Stability against breakup of charges (+3, +3, −2, −2, −2) of masses (3, 3, 1, 1, 1) in a plane

Five point charges move in a continuous plane, with H = Σ pᵢ²/2mᵢ + Σᵢ<ⱼ qᵢqⱼ/rᵢⱼ and ħ = 1. Particles 1 to 5 have charges +3, +3, −2, −2, −2 and masses 3, 3, 1, 1, 1. E is the bottom of the spectrum, at zero total momentum. No exclusion principle is imposed, as if identical particles were bosons or all had different internal states. Labels such as 13 name groups of particles. Is there a bound state, and by how much?

All bounds are rounded outwards (lower ones down, upper ones up). Percentages come from the printed numbers and, except the first trial function's, are rounded down.

By the HVZ theorem the continuum starts at the lowest breakup into two fragments. A trial energy proves binding only against lower bounds on those. A fragment with no attraction counts as 0, and a pair with attraction −g/r and ν = 1/mᵢ + 1/mⱼ has −2g²/ν. Triples are bounded below by a verified local energy (Barta) or by their pairs, and quadruples by a splitting into triples. Upper bounds come from Gaussians or from their own breakups. Rounded outwards:
13, 14, 15, 23, 24, 25: g = 6, ν = 4/3, energy −54
123, 124, 125: [−54.096, −54.000], not shown to be below its pair 13
134, 135, 145, 234, 235, 245: [−72.815, −72.494], at least 34% below its pair 13
1234, 1235, 1245: [−133.046, −114.436]
1345, 2345: [−81.263, −72.494]

The breakups, up to symmetry, are:
fragments | their charges | energy
134 + 25 | −1, +1 | [−126.815, −126.494]
1234 + 5 | +2, −2 | [−133.046, −114.436]
1345 + 2 | −3, +3 | [−81.263, −72.494]
123 + 45 | +4, −4 | [−54.096, −54.000]
345 + 12 | −6, +6 | 0
The threshold is in [−133.046, −126.494]. If the lowest breakup has oppositely charged fragments, their 1/r tail binds them. Here every breakup is of that type. So the system is bound whatever a trial function gives.

A first trial function is exp(−Σ aᵢⱼrᵢⱼ²), with a₁₃ = a₁₄ = a₁₅ = a₂₃ = a₂₄ = a₂₅ = 11 and the rest zero. Its kinetic energy is Σaν ≈ (6 × 11 × 4/3) ≈ 88.0. Each ⟨1/r⟩ is √(2π/Ω), where Ω is the pair's resistance in a network of conductances aᵢⱼ: Ω₁₂ = 0.06061, Ω₁₃ = Ω₁₄ = Ω₁₅ = Ω₂₃ = Ω₂₄ = Ω₂₅ = 0.06061, Ω₃₄ = Ω₃₅ = Ω₄₅ = 0.09091. The potential energy is 9 × 10.18 − 36 × 10.18 + 12 × 8.314 ≈ −175.1. The total, about −87.1, is 35% short of −133.046.

Sums of such Gaussians, symmetrized and with every aᵢⱼ locally optimized as a random search adds terms, under a growing cap on their widths, give in ball arithmetic the upper bounds U. Margins are relative, and rounded down.
Gaussians | U | margin below −133.046 | below −126.494 (no proof) | seconds
1 | −127.0 | −4.55% | 0.400% | 0.03
4 | −149.7 | 12.5% | 18.3% | 0.2
12 | −154.1 | 15.8% | 21.8% | 1.0
35 | −154.937 | 16.4% | 22.4% | 3.4
100 | −155.063 | 16.5% | 22.5% | 13
300 | −155.076 | 16.5% | 22.5% | 78

U first passes −133.046 with four Gaussians. The system is bound, by at least 22.0. A separate splitting of H into triples gives E ≥ −212.95, so the binding energy is at most 86.5.

In the last trial state (⟨1/r⟩ is rounded so as to raise the energy, and ⟨r⟩ is uncertified):
pairs | qᵢqⱼ | ⟨1/r⟩ | ⟨r⟩ | ⟨r⟩ of the pair alone
12 | +9 | 8.0049 | 0.169 | –
13, 14, 15, 23, 24, 25 | −6 | 13.351 | 0.150 | 0.111
34, 35, 45 | +4 | 8.2050 | 0.196 | –